Glauber dynamics of the hard-core gas on the diamond lattice

Every site of the diamond lattice (each site has 4 neighbours) has a particle (●) or none (○). A configuration's weight has a factor 0 per bond with both ends occupied and 1/4 per particle. At rate 1 each site is redrawn given the rest. Bound the generator's least nonzero decay rate Δ, for all large periodic systems whose sides are multiples of 6 cells.

All bounds and ranges are rounded outwards (lower limits down, upper ones up). The percentage width comes from the printed bounds.

Dobrushin's bound. A one-site difference between two coupled copies heals at rate 1. It spreads to a neighbour no faster than its influence, the total variation by which it changes that neighbour's law. So Δ ≥ 1 − Σ influence. Throughout, outside neighbours are treated as independent, even if shared or adjacent, which only adds cases. A site's law, as one neighbour (the partner) changes, with one row for each value of its odds:
other neighbours | odds ●:○ without the partner | P(●) if the partner is ●, ○ | influence
●●● | 0:1 | 0, 0 | 0
○○○ | 1:4 | 0, 1/5 | 1/5
Here 1 − (4·1/5) gives Δ ≥ 1/5.

Pairs. Minus the generator is a sum H of projectors hₓ = 1 − (conditional average over site x), which commute unless adjacent, so H² ≥ H + Σ{h,h′} over bonds. Also {h,h′} ≥ −c(h + h′), with c the two sites' maximal correlation given the rest. The largest distinct values:
their odds without each other | joint weights | c²
1:4, 1:4 | [[0,1], [1,4]] | 1²/(1·5·1·5) = 1/25
So the largest c equals the largest influence, and this gains nothing on Dobrushin.

Clusters. A semidefinite program shares the products in H² among the bonds and the connected sets of k sites, so that each set's Σb{h,h′} + Σah is ≥ 0 for every boundary. Then Δ ≥ 1 − Σa, summed over the sets that contain a site.
k | shapes | boundary cases | Δ ≥ (each a constant) | Δ ≥ (each a depends on the neighbours) | unknowns in the latter | seconds
2 | 1 | 2 | 0.199 | 0.199 | 1 | 0.01
3 | 1 | 7 | 0.281 | 0.281 | 5 | 0.02
4 | 2 | 18 | 0.351 | 0.351 | 11 | 0.06
5 | 3 | 49 | 0.410 | 0.410 | 25 | 0.3
Without the positive products of non-neighbours, k = 5 gives 0.243.

Upper bound. Δ ≤ ⟨H²⟩/⟨H⟩ for any test function. Take Σεₓuₓ, with u = 1, 0 on ●, ○ and ε alternating in sign. With dₓ = hₓuₓ, the ratio is 1 + 2Σ_bonds Re(ε*ε′)⟨dd′⟩/Σ_sites |ε|²⟨d²⟩. Each average lies between its extremes over all boundary conditions of a surrounding patch:
patch | ⟨d²⟩ | ⟨dd′⟩ | Δ ≤
8 sites (0.01 s) | 0.074 to 0.146 | 0.0083 to 0.0267 | 0.773
10 sites (0.01 s) | 0.074 to 0.146 | 0.0083 to 0.0267 | 0.773
14 sites (0.02 s) | 0.074 to 0.119 | 0.0083 to 0.0241 | 0.722
20 sites (0.5 s) | 0.074 to 0.108 | 0.0083 to 0.0218 | 0.693
Per cell, the last is 1 + (−8·0.0083)/(2·0.108). So 0.410 ≤ Δ ≤ 0.693, a width of 41% of the upper bound.